Two strictly correlated electrons in a dome-shaped cloud with a dome-shaped core

In continuous three-dimensional space, two electrons have a density ρ that is the sum of a part ∝ (1 − r²/4)^(3/2) for r < 2, holding 0.8, and a part ∝ (1 − r²/36) for r < 6, holding 1.2. Pairs at distance d repel with w = 1/d. V is the least mean repulsion of any plan, a joint distribution of the two positions with density ρ.

Bounds on the repulsion are rounded outwards (lower ones down, upper ones up). Gaps come from the printed numbers.

The distance is at most r₁ + r₂, with equality on opposite sides of the centre. Its mean is therefore at most ∫rρ ≈ 0.8·1.164 + 1.2·3.75 ≈ 5.431, and as w is falling and convex, V ≥ w(∫rρ) ≥ 0.184. Placing the second electron at −r₁ gives V ≤ ∫ρ/(4r) ≤ 0.298. Convexity also makes it best to match small radii with large ones, since swapping partners brings two distances closer together whenever one pair has both larger radii. With N(r) the mean number within r, the optimal plan has N(r₁) = t and N(r₂) = 2 − t, for t uniform in (0, 1). The two radii meet at r = 2.53.

To bound its energy, cut t into K equal slices. Since w is convex, a pair's mean repulsion in a slice is at least w at its mean distance (Jensen), and at most the chord of w there, drawn across all distances that the positions' ranges allow (w at the least, if they are unbounded). For K = 5, with the chords from unrounded radii:
t | inner radius | outer radius | mean distance | repulsion ≥ | ≤
0 to 0.2 | 0 to 0.877 | 4.96 to 6.00 | 0.6440 + 5.335 | 0.1672 | 0.1718
0.2 to 0.4 | 0.877 to 1.16 | 4.40 to 4.96 | 1.024 + 4.672 | 0.1755 | 0.1766
0.4 to 0.6 | 1.16 to 1.40 | 3.86 to 4.40 | 1.28 + 4.13 | 0.1848 | 0.1858
0.6 to 0.8 | 1.40 to 1.69 | 3.27 to 3.86 | 1.54 + 3.57 | 0.1956 | 0.1971
0.8 to 1 | 1.69 to 2.53 | 2.53 to 3.27 | 2.04 + 2.92 | 0.2016 | 0.2069

Averaging over the slices, with the last upper bound standing for V in gap/V:
K | V ≥ | V ≤ | gap/V | time
1 | 0.184 | 0.261 | 42% | <0.01 s
2 | 0.1848 | 0.1998 | 8.1% | <0.01 s
5 | 0.18494 | 0.18764 | 1.5% | 0.01 s
20 | 0.185021 | 0.185205 | 0.099% | 0.04 s
100 | 0.1850239 | 0.1850326 | 0.0047% | 0.1 s
500 | 0.18502403 | 0.18502450 | 0.00025% | 0.7 s

The dual certificate is the Kantorovich potential u, with u′(r) = w′(r + f), where f is the partner's radius, and u(∞) = 0. Then u(r₁) + u(r₂) − w(d) is greatest on the plan, where it equals 0.370, so V = ∫ρu − 0.370. Uncertified values:
r | N(r) | f | w(r + f) | u(r) | u(f)
0.31 | 0.010 | 5.79 | 0.164 | 0.362 | 0.172
0.53 | 0.049 | 5.52 | 0.165 | 0.356 | 0.180
0.79 | 0.151 | 5.12 | 0.169 | 0.348 | 0.191
1 | 0.280 | 4.72 | 0.175 | 0.342 | 0.203
1.2 | 0.433 | 4.308 | 0.182 | 0.336 | 0.216
1.4 | 0.596 | 3.87 | 0.190 | 0.329 | 0.231
1.6 | 0.745 | 3.44 | 0.198 | 0.321 | 0.247
2 | 0.904 | 2.92 | 0.203 | 0.305 | 0.268
2.7 | 1.040 | 2.33 | 0.199 | 0.277 | 0.292
3.6 | 1.308 | 1.52 | 0.195 | 0.241 | 0.324
4.4 | 1.601 | 1.16 | 0.180 | 0.213 | 0.337
5.1 | 1.844 | 0.799 | 0.170 | 0.191 | 0.348